Spin conditions in density-matrix bounds: hydroxydiacetylene (C₄H₂O), (6e, 5o)

The model geometry is planar Cs, with these bond lengths in Å: C1–C2 1.20; C2–C3 1.36; C3–C4 1.21; C4–O 1.29; C1–H1 1.05; O–H2 1.06. Angles: C2–C1–H1 180°, C1–C2–C3 180°, C2–C3–C4 180°, C3–C4–O 180°, H2–O–C4 110°. H is the Coulomb Hamiltonian of 6 electrons in the 5 natural orbitals of a CASSCF/cc-pVDZ solution, averaged equally over ³A′ and ¹A′, with 14 inner orbitals (14 a′) kept full. This finite model is defined by its integrals in double precision, and its lower bounds say nothing about the continuum.

Orbitals (Cs labels; main atomic weights):
1 (a″): O 2pπ
2 (a″): π(C–C); C3 2p 39%, C2 2p 33%
3 (a″): mixed π; C1 2p 38%, C4 2p 24%, C2 2p 18%
4 (a″): π*(C1–C2, C3–C4); C1 2p 36%, C4 2p 29%, C2 2p 20%
5 (a″): π*(C–C); C3 2p 35%, C2 2p 29%, C4 2p 21%

The determinant Φ with occupations |22110⟩ and unpaired spins up lies at −227.1763 hartree. E is H's lowest triplet eigenvalue, in millihartree (mEh) from there, and −E will be called the correlation energy. How much does each way of imposing the spin tighten the lower bound, and can the bounds order the triplet and the singlet of this H?

Energy bounds are rounded outwards (lower ones down, upper ones up). The gaps and percentages that follow come from the printed numbers, and are rounded up where marked ≤.

⟨H⟩ is linear in the one- and two-electron density matrices (the moments), so its minimum under conditions that every state obeys is a lower bound, here certified in interval arithmetic. The minimizing moments are called the optimum. With annihilators a, occupations n = a†a and their total N, ⟨B†B⟩ ≥ 0 for any linear combination B of monomials aa (D), a†a† (Q) or a†a (G). For aaa (T1) or a†aa (T2), the three-electron terms cancel in ⟨B†B + BB†⟩ ≥ 0. T2′ is ⟨B†B + CC†⟩ ≥ 0, where C is of type a†aa and B adds single annihilators to it.

Full CI (45 ³A′ functions) gives a state Ψ with the leading weights |22110⟩ 0.913, |21201⟩ 0.055, |21021⟩ 0.0083, |21120⟩ 0.0073, |20112⟩ 0.0062, |22011⟩ 0.0047 and occupations 1.999, 1.910, 1.045, 0.960, 0.087. Ψ proves E ≤ −47.783 and is numerically exact, so a lower bound's gap to that is its own slack. The lowest singlet (¹A′, led by |22200⟩ 0.937, |22020⟩ 0.023) is at most −218.643 and the lowest quintet (⁵A′, led by |21111⟩ 0.997, |12111⟩ 0.0024) is at most 329.4.

With only ⟨X(N − 6)⟩ = 0, for X = 1 or a†a, every spin is admitted, so the singlet caps the bound at −218.643. ⟨X(S_z − 1)⟩ = 0 admits every S ≥ 1. ⟨S²⟩ = 2 on spin-averaged moments admits mixtures, such as 2/3 singlet and 1/3 quintet (2/3×0 + 1/3×6 = 2). Those trial states give 2/3×(−218.643) + 1/3×329.4 ≈ −36.0, which is above E, so this mixture does no harm. One can also fix ⟨S²⟩ together with any S_z of the triplet. In the top component, S_z = 1, which is Ψ's and has 4 ↑ and 2 ↓ electrons, ⟨S₋S₊⟩ = 2 − 1×2 = 0, so ⟨XS₊⟩ = 0 as well.

Lower bounds on E, with gaps over the correlation energy:
imposed | moments | DQG | DQG+T1 | DQG+T1+T2′ | seconds | ⟨S²⟩ at DQG
no spin | 190 | −220.5 (361%) | −218.8 (358%) | −218.7 (358%) | 0.06/0.09/0.5 | 0.00
S², averaged | 190 | −54.37 (14%) | −48.759 (2.0%) | −48.422 (1.3%) | 0.06/0.09/0.4 | 2.00
S_z = 1 alone | 465 | −47.784 (≤ 0.0021%) | −47.784 (≤ 0.0021%) | −47.784 (≤ 0.0021%) | 0.2/0.3/1.4 | 2.00
S², S_z = 0 | 465 | −54.25 (14%) | −48.529 (1.6%) | −48.257 (0.99%) | 0.2/0.3/1.8 | 2.00
S², S_z = 1, S₊ | 465 | −47.784 (≤ 0.0021%) | −47.784 (≤ 0.0021%) | −47.784 (≤ 0.0021%) | 0.2/0.3/1.4 | 2.00

The top component closes 99.98% of the averaged DQG gap.

With averaged moments, the DQG optimum violates T1, for example on orbitals 2 [π(C–C)], 3 [mixed π], 4 [π*(C1–C2, C3–C4)] and 5 [π*(C–C)]. Take B₁ = a₅↓a₄↑a₃↑, B₂ = a₅↑a₄↑a₃↓ and B₃ = a₄↓a₄↑a₂↑ (braces are anticommutators).
rounded mean of | averaged Ψ | DQG
{B₁†, B₁} = n₃↑n₄↑n₅↓ + (1−n₃↑)(1−n₄↑)(1−n₅↓) = 1 − n₃↑ − n₄↑ − n₅↓ + n₃↑n₄↑ + n₃↑n₅↓ + n₄↑n₅↓ | 0.308 | 0.310
{B₂†, B₂} = n₃↓n₄↑n₅↑ + (1−n₃↓)(1−n₄↑)(1−n₅↑) | 0.156 | 0.156
{B₃†, B₃} = n₂↑n₄↑n₄↓ + (1−n₂↑)(1−n₄↑)(1−n₄↓) | 0.036 | 0.016
{B₁†, B₂} = [n₄↑ + (1−n₄↑)]a†₃↑a†₅↓a₅↑a₃↓ = a†₃↑a†₅↓a₅↑a₃↓ | 0.000 | 0.001
{B₁†, B₃} = [n₄↑ + (1−n₄↑)]a†₃↑a†₅↓a₄↓a₂↑ = a†₃↑a†₅↓a₄↓a₂↑ | −0.078 | −0.073
{B₂†, B₃} = [n₄↑ + (1−n₄↑)]a†₃↓a†₅↑a₄↓a₂↑ = a†₃↓a†₅↑a₄↓a₂↑ | 0.041 | 0.037
For B = B₁ − B₂ + 4B₃, the last column gives ⟨B†B + BB†⟩ = 0.310 + 0.156 + 16×0.016 − 2×0.001 − 8×0.073 − 8×0.037 = −0.160, against 0.088 in the averaged Ψ.

With averaged moments, the DQG optimum violates T2, for example on orbitals 2 [π(C–C)], 3 [mixed π], 4 [π*(C1–C2, C3–C4)] and 5 [π*(C–C)]. Take B₁ = a†₅↑a₄↑a₃↑, B₂ = a†₅↓a₄↓a₃↑ and B₃ = a†₂↓a₃↓a₃↑.
rounded mean of | averaged Ψ | DQG
{B₁†, B₁} = n₃↑n₄↑(1−n₅↑) + (1−n₃↑)(1−n₄↑)n₅↑ = n₅↑ + n₃↑n₄↑ − n₃↑n₅↑ − n₄↑n₅↑ | 0.312 | 0.311
{B₂†, B₂} = n₃↑n₄↓(1−n₅↓) + (1−n₃↑)(1−n₄↓)n₅↓ | 0.159 | 0.157
{B₃†, B₃} = (1−n₂↓)n₃↑n₃↓ + n₂↓(1−n₃↑)(1−n₃↓) | 0.039 | 0.018
{B₁†, B₂} = −[n₃↑ + (1−n₃↑)]a†₄↑a†₅↓a₅↑a₄↓ = −a†₄↑a†₅↓a₅↑a₄↓ | −0.001 | −0.001
{B₁†, B₃} = [n₃↑ + (1−n₃↑)]a†₂↓a†₄↑a₅↑a₃↓ = a†₂↓a†₄↑a₅↑a₃↓ | −0.078 | −0.073
{B₂†, B₃} = [n₃↑ + (1−n₃↑)]a†₂↓a†₄↓a₅↓a₃↓ = a†₂↓a†₄↓a₅↓a₃↓ | −0.038 | −0.035
For B = B₁ + B₂ + 4B₃, the last column gives ⟨B†B + BB†⟩ = 0.311 + 0.157 + 16×0.018 − 2×0.001 − 8×0.073 − 8×0.035 = −0.110, against 0.165 in the averaged Ψ.

The singlet is bounded with averaged moments and ⟨S²⟩ = 0. With the top component's bounds and the two trial energies, that encloses its height above the triplet.
conditions | singlet ≥ | at least | at most
DQG | −220.273 | −220.273 − (−47.783) = −172.490 | −218.643 − (−47.784) = −170.859
DQG+T1 | −218.731 | −218.731 − (−47.783) = −170.948 | −218.643 − (−47.784) = −170.859
DQG+T1+T2′ | −218.644 | −218.644 − (−47.783) = −170.861 | −218.643 − (−47.784) = −170.859
DQG proves that the singlet is the lower of the two in these orbitals, and the last rung pins the splitting to a width of 0.002, or 0.0012% of the trial energies' difference.